Anharmonic zero-point energy of singlet CBr₂

In dimensionless normal coordinates q ∈ ℝ³, without rotational and Coriolis terms, model singlet CBr₂ by H = Σωᵢ(pᵢ² + qᵢ²)/2 + V₃ + V₄ + 0.005Σqᵢ⁶, with pᵢ = −i∂ᵢ. In cm⁻¹, ω₁ = 629 (C–Br stretch), ω₂ = 590 (C–Br stretch) and ω₃ = 193 (bend), and

V₃ = −90q₁²q₂ − 17q₁²q₃ − 7.4q₂³ − 16q₂²q₃ − 3.5q₃³,
V₄ = 1.8q₁⁴ + 10q₁²q₂² + 5.8q₁²q₂q₃ − q₁²q₃² − 0.44q₂⁴ + 0.65q₂²q₃² + 0.13q₃⁴.

These are the leading terms, rounded, of a fit to B3LYP/def2-TZVPP gradients, and the sextic wall is added by hand. Bound the lowest eigenvalue E. All claims are about this model, not about experiment.

Bounds, including any figure marked "at least", are rounded outwards (lower ones down, upper ones up), and the threshold for t is rounded up. Widths and percentages come from the printed numbers.

The wall is needed. Without it, the potential along q = t(0, 1, 0) is 295t² − 7.4t³ − 0.44t⁴, negative beyond t = 18.9, so a wave packet moved out there has arbitrarily low energy.

The harmonic ground state has energy 706, plus ¾(1.8 − 0.44 + 0.13) + ¼(10 − 1 + 0.65) = 3.53 from V₄ and 0.028125 from the wall. So E ≤ 709.558125. At second order, V₃'s mean slopes lower this by 56.1²/1180 + 21.75²/386 = 3.893, and its three-quantum states by 1.231 (1.096 from q₁²q₂). The result, 704.434, is no bound.

For polynomials Wᵢ(q), ‖(∂ᵢ + Wᵢ)ψ‖² ≥ 0 says that pᵢ² ≥ ∂ᵢWᵢ − Wᵢ². So E ≥ L if the potential plus Σωᵢ(∂ᵢWᵢ − Wᵢ²)/2 − L is a sum of squares. A semidefinite program finds W and Gram matrices of sizes 13 and 7, which are then made exact and checked. The slack is the distance from L to the best upper bound, 704.55, relative to the 5.01 by which the harmonic state lies above that.

terms in Wᵢ | coefficients | L | slack | time
linear | 7 | 570.9 | 2670% | 100 ms
linear, and qᵢ², qᵢ³ | 12 | 625.3 | 1580% | 100 ms
any quadratic (without qᵢ³) | 17 | 694.0 | 211% | 100 ms
cubic in qᵢ and one other mode | 30 | 703.2 | 27% | 100 ms
any cubic | 33 | 703.3 | 25% | 100 ms

Ritz's method gives E ≤ 705.71 with up to 2 quanta (10 states) and 704.55 with up to 4 quanta (35 states). Up to 14 quanta change none of these digits.

The last certificate's largest terms are

W₁ ≈ 1.003q₁ − 0.11q₁q₂ − 0.027q₁q₃ + 0.002q₁q₂² − 0.001q₁q₃²
W₂ ≈ q₂ − 0.071 − 0.033q₁² − 0.024q₂q₃ − 0.012q₂²
W₃ ≈ 0.998q₃ − 0.099 − 0.018q₃² − 0.008q₂² − 0.004q₁²q₃

To first order, −90q₁²q₂ calls for 2·(−90)/1848 = −0.097 as the coefficient of q₁q₂ in W₁; the optimum has −0.11. The dual program is a relaxation: it minimizes the energy over moments of q that obey just these inequalities. The next table gives the fall in L when one Wᵢ alone is kept linear, and uncertified moments for linear W / cubic W / the best Ritz state.

mode | loss | ⟨q⟩ | ⟨q²⟩ | ⟨q⁴⟩
1 (629) | 26 | 0 | 0.625 / 0.506 / 0.505 | 18.26 / 0.50 / 0.77
2 (590) | 45 | 0.039 / 0.095 / 0.094 | 0.628 / 0.513 / 0.511 | 38.14 / 0.66 / 0.79
3 (193) | 5.4 | 0.034 / 0.113 / 0.112 | 0.592 / 0.517 / 0.516 | 21.14 / 0.80 / 0.80

Of the first row's slack, the second row (one-mode terms) removes 41%, and the fourth (those and pairs of modes) 99.0%. For this model of singlet CBr₂, 703.3 ≤ E ≤ 704.55, a width of 0.18% of E. The harmonic value 706 is too high by at least 1.4, and the second-order one is not excluded. With the wall raised from 0.005, the same methods give [703.80, 704.61] (width 0.81) at 0.015 and [704.33, 704.82] (width 0.49) at 0.05.

Gaps and ratios use the printed bounds unless stated. Intermediate decimals and uncertified values are each rounded from full precision. The final lower bound is the row 'any cubic', and needs its whole certificate, not just the terms printed.